Building Bazley's bound for ¹A₁, ³A₁ and ³B₂ in two electrons on charges 1/2, 3/2, 1/2 and 1/2 (centred triangle, R = 2.5 bohr)

Two electrons move in the continuum around fixed point charges: X(2), X(3) and X(4) form an equilateral triangle, at a distance R from X(1) at its centre, where R = 2.5. In atomic units Ĥ = h₁ + h₂ + 1/r₁₂, with h = −∇²/2 − (1/2)/r_X(1) − (3/2)/r_X(2) − (1/2)/r_X(3) − (1/2)/r_X(4). Energies omit the Coulomb energy among the centres, 2·(1/4)/2.5 + (3/4)/2.5 + (1/4)/4.33 + 2·(3/4)/4.33 ≈ 0.904. The point group is C2v, with X(1) at (0, 0, −0.83), X(2) at (0, 0, 1.67), X(3) at (0, 2.17, −2.08) and X(4) at (0, −2.17, −2.08). In each of the sectors ¹A₁ (totally symmetric), ³A₁ and ³B₂ (transforming like y), the levels are E₀ ≤ E₁ ≤ …, with each multiplet counted once. Which configurations carry the lower bound on E₀?

Bounds are rounded outwards (lower ones down, upper ones up). Gaps and percentages come from the printed numbers.

The states of h below −0.211 are counted by the eigenvalues above 1 of its Birman–Schwinger kernel. Expanding that in 1540 Sturmians, with a bound on the rest, shows that eigenvalue number 30 is at most 0.977, so there are only 29: 12×a₁ + 7×b₂ + 7×b₁ + 3×a₂. Gaussian orbitals |i⟩ approximate those, and 3×a₁ + 2×b₂ + 2×b₁ more, marked °, allow for correlation. Bounds on their residuals prove h ≥ Σ eᵢ|i⟩⟨i| − 0.211(1 − P), where P projects on all 36. These are the main ones used below, with their radius about the centre of charge, their mean inverse distance from each kind of centre (which shows where they sit) and their e:

orbital | √⟨r²⟩ | ⟨1/r_X(1)⟩ | ⟨1/r_X(2)⟩ | ⟨1/r_X(3)⟩ | e
1a₁ | 1.93 | 0.43 | 1.48 | 0.24 | −1.5654
2a₁ | 2.31 | 0.73 | 0.43 | 0.41 | −0.9479
1b₂ | 3.10 | 0.39 | 0.35 | 0.38 | −0.7265
3a₁ | 4.0 | 0.36 | 0.37 | 0.28 | −0.5893
4a₁ | 4.0 | 0.31 | 0.39 | 0.28 | −0.5448
2b₂ | 3.8 | 0.31 | 0.35 | 0.34 | −0.5416
3b₂ | 6.1 | 0.22 | 0.21 | 0.20 | −0.3692
7a₁ | 6.8 | 0.21 | 0.19 | 0.21 | −0.3229
8a₁ | 7.2 | 0.18 | 0.21 | 0.16 | −0.3064
4b₂ | 5.8 | 0.20 | 0.21 | 0.22 | −0.3048
7b₂ | 10 | 0.14 | 0.13 | 0.13 | −0.2247
13a₁° | 5.1 | 0.40 | 0.41 | 0.38 | −0.1736
14a₁° | 4.0 | 0.51 | 1.18 | 0.26 | −0.1189
15a₁° | 4.7 | 0.51 | 0.71 | 0.31 | −0.0821
9b₂° | 5.1 | 0.34 | 0.51 | 0.33 | −0.0663

Without repulsion a configuration has its bare energy, the sum of its e. A state with an electron outside P is only known to lie above −1.5654 − 0.211 = −1.7764, a ceiling on every bound from these orbitals. Bazley's projection restores part of the repulsion: by Cauchy–Schwarz, 1/r₁₂ is at least the operator that is (Q r₁₂ Q)⁻¹ on a set Q of configurations and 0 elsewhere, so that replacement lowers every level. A bound is set either by an eigenvalue of the matrix inside Q or by something left outside. Q starts from the lowest configuration. Each later step adds the lowest one outside if that holds the bound down, and otherwise the one that gains most at that step. The first few give a certificate: with their bare energies D on a diagonal and a rounded matrix M ≥ Q r₁₂ Q, completing squares in D + M⁻¹ − x leaves as many negative ones as there are eigenvalues below x. That is done with the exact M⁻¹ and shown rounded, without terms under 0.0005, and rounding M and x can leave it a little below the table's row for the same configurations. The conclusions use each table's last row, and not these short certificates.

¹A₁ has 15·16/2 (a₁⊗a₁) + 9·10/2 (b₂⊗b₂) + 9·10/2 (b₁⊗b₁) + 3·4/2 (a₂⊗a₂) = 216 configurations. From above, 256 correlated Gaussians give −2.3793, which leaves 0.7515 to recover from bare (1a₁)².

added to Q | its bare energy | bound set by | E₀ ≥ | recovered
(1a₁)² | −1.5654 − 1.5654 = −3.1308 | 1a₁ 2a₁ | −2.5133 | 82.2%
1a₁ 2a₁ | −1.5654 − 0.9479 = −2.5133 | Q's matrix | −2.4631 | 88.8%
1a₁ 4a₁ | −1.5654 − 0.5448 = −2.1102 | Q's matrix | −2.4577 | 89.6%
1a₁ 14a₁° | −1.5654 − 0.1189 = −1.6843 | Q's matrix | −2.4519 | 90.3%
1a₁ 3a₁ | −1.5654 − 0.5893 = −2.1547 | Q's matrix | −2.4487 | 90.8%
1a₁ 8a₁ | −1.5654 − 0.3064 = −1.8718 | Q's matrix | −2.4451 | 91.2%
1a₁ 15a₁° | −1.5654 − 0.0821 = −1.6475 | Q's matrix | −2.4413 | 91.7%
all 216 |  | Q's matrix | −2.4132 | 95.5%

For the first three, with x = −2.459:

rows of M | rows of M⁻¹, to four decimals | diagonal of D + M⁻¹ − x
1.491  −0.356  −0.314 | 0.7080  0.0957  0.0688 | 0.0362
−0.356  3.074  −0.612 | 0.0957  0.3482  0.0595 | 0.2939
−0.314  −0.612  4.085 | 0.0688  0.0595  0.2590 | 0.6078

The quadratic form is about 0.608(v₃ + 0.113v₁ + 0.098v₂)² + 0.288(v₂ + 0.309v₁)² + 0.0010v₁². Outside Q nothing is below 1a₁ 3a₁ at −2.1547, so E₀ ≥ −2.459, against the table's −2.4577.

³A₁ has 15·14/2 (a₁⊗a₁) + 9·8/2 (b₂⊗b₂) + 9·8/2 (b₁⊗b₁) + 3·2/2 (a₂⊗a₂) = 180 configurations. From above, 256 correlated Gaussians give −2.1928, which leaves 0.3205 to recover from bare 1a₁ 2a₁.

added to Q | its bare energy | bound set by | E₀ ≥ | recovered
1a₁ 2a₁ | −1.5654 − 0.9479 = −2.5133 | Q's matrix | −2.2113 | 94.2%
2a₁ 3a₁ | −0.9479 − 0.5893 = −1.5372 | Q's matrix | −2.2084 | 95.1%
1a₁ 3a₁ | −1.5654 − 0.5893 = −2.1547 | Q's matrix | −2.2066 | 95.7%
1a₁ 4a₁ | −1.5654 − 0.5448 = −2.1102 | Q's matrix | −2.2050 | 96.2%
2a₁ 15a₁° | −0.9479 − 0.0821 = −1.0300 | Q's matrix | −2.2042 | 96.4%
2a₁ 13a₁° | −0.9479 − 0.1736 = −1.1215 | Q's matrix | −2.2035 | 96.7%
2a₁ 7a₁ | −0.9479 − 0.3229 = −1.2708 | Q's matrix | −2.2028 | 96.9%
all 180 |  | Q's matrix | −2.1973 | 98.6%

For the first three, with x = −2.208:

rows of M | rows of M⁻¹, to four decimals | diagonal of D + M⁻¹ − x
3.32  −0.44  −0.66 | 0.3158  0.0305  0.0530 | 0.0105
−0.44  4.54  0.01 | 0.0305  0.2232  0.0046 | 0.8940
−0.66  0.01  3.93 | 0.0530  0.0046  0.2633 | 0.3166

The quadratic form is about 0.894(v₂ + 0.034v₁ + 0.005v₃)² + 0.317(v₃ + 0.167v₁)² + 0.0006v₁². Outside Q nothing is below 1a₁ 4a₁ at −2.1102, so E₀ ≥ −2.208, against the table's −2.2066.

³B₂ has 15·9 (a₁⊗b₂) + 9·3 (b₁⊗a₂) = 162 configurations. From above, 256 correlated Gaussians give −2.0081, which leaves 0.2838 to recover from bare 1a₁ 1b₂.

added to Q | its bare energy | bound set by | E₀ ≥ | recovered
1a₁ 1b₂ | −1.5654 − 0.7265 = −2.2919 | 1a₁ 2b₂ | −2.1070 | 65.2%
1a₁ 2b₂ | −1.5654 − 0.5416 = −2.1070 | Q's matrix | −2.0213 | 95.3%
1a₁ 3b₂ | −1.5654 − 0.3692 = −1.9346 | Q's matrix | −2.0193 | 96.1%
1b₂ 3a₁ | −0.7265 − 0.5893 = −1.3158 | Q's matrix | −2.0179 | 96.5%
2a₁ 2b₂ | −0.9479 − 0.5416 = −1.4895 | Q's matrix | −2.0169 | 96.9%
1a₁ 7b₂ | −1.5654 − 0.2247 = −1.7901 | Q's matrix | −2.0164 | 97.1%
1a₁ 9b₂° | −1.5654 − 0.0663 = −1.6317 | Q's matrix | −2.0158 | 97.3%
all 162 |  | Q's matrix | −2.0121 | 98.6%

For the first three, with x = −2.021:

rows of M | rows of M⁻¹, to four decimals | diagonal of D + M⁻¹ − x
3.63  −0.77  −0.71 | 0.2940  0.0563  0.0336 | 0.0231
−0.77  3.94  0.13 | 0.0563  0.2648  0.0009 | 0.1788
−0.71  0.13  5.99 | 0.0336  0.0009  0.1709 | 0.2573

The quadratic form is about 0.257(v₃ + 0.131v₁ + 0.004v₂)² + 0.179(v₂ + 0.314v₁)² + 0.0010v₁². Outside Q nothing is below 1a₁ 4b₂ at −1.8702, so E₀ ≥ −2.021, against the table's −2.0193.

Taking out of the full Q every configuration with an orbital of one symmetry lowers the bounds by:

orbitals | ¹A₁ | ³A₁ | ³B₂
a₁ | 0.7176 (to bare (1a₁)²) | 0.3160 (to bare 1a₁ 2a₁) | 0.2798 (to bare 1a₁ 1b₂)
b₂ | 0.0068 | 0.0008 | 0.2798 (to bare 1a₁ 1b₂)
b₁ | 0.0070 | 0.0008 | 0.0004
a₂ | under 0.0001 | under 0.0001 | 0.0004

The full bounds took 39 s. In the vector that attains each (uncertified), the slack comes from the projected repulsion and from replacing h by e. Those two parts reach from the unrounded bound up to that vector's own true energy, and so need not add up to the gap to the Gaussians' upper bound. That gap is also given relative to the ionization energy (the ion's ground energy, from a separate trial function, less this level's upper bound: −1.565 + 2.379 = 0.814 for ¹A₁, −1.565 + 2.192 = 0.627 for ³A₁, −1.565 + 2.008 = 0.443 for ³B₂).

sector | leading weights | true − projected repulsion | ⟨h₁ + h₂⟩ − bare | gap
¹A₁ | (1a₁)² 0.845, 1a₁ 2a₁ 0.115, 1a₁ 4a₁ 0.011 | 0.6387 − 0.5992 = 0.0395 | 0.0060 | 0.0339 (4.2%)
³A₁ | 1a₁ 2a₁ 0.947, 1a₁ 3a₁ 0.031, 1a₁ 4a₁ 0.015 | 0.2968 − 0.2935 = 0.0033 | 0.0020 | 0.0045 (0.72%)
³B₂ | 1a₁ 1b₂ 0.874, 1a₁ 2b₂ 0.101, 1a₁ 3b₂ 0.020 | 0.2539 − 0.2507 = 0.0032 | 0.0019 | 0.0040 (0.90%)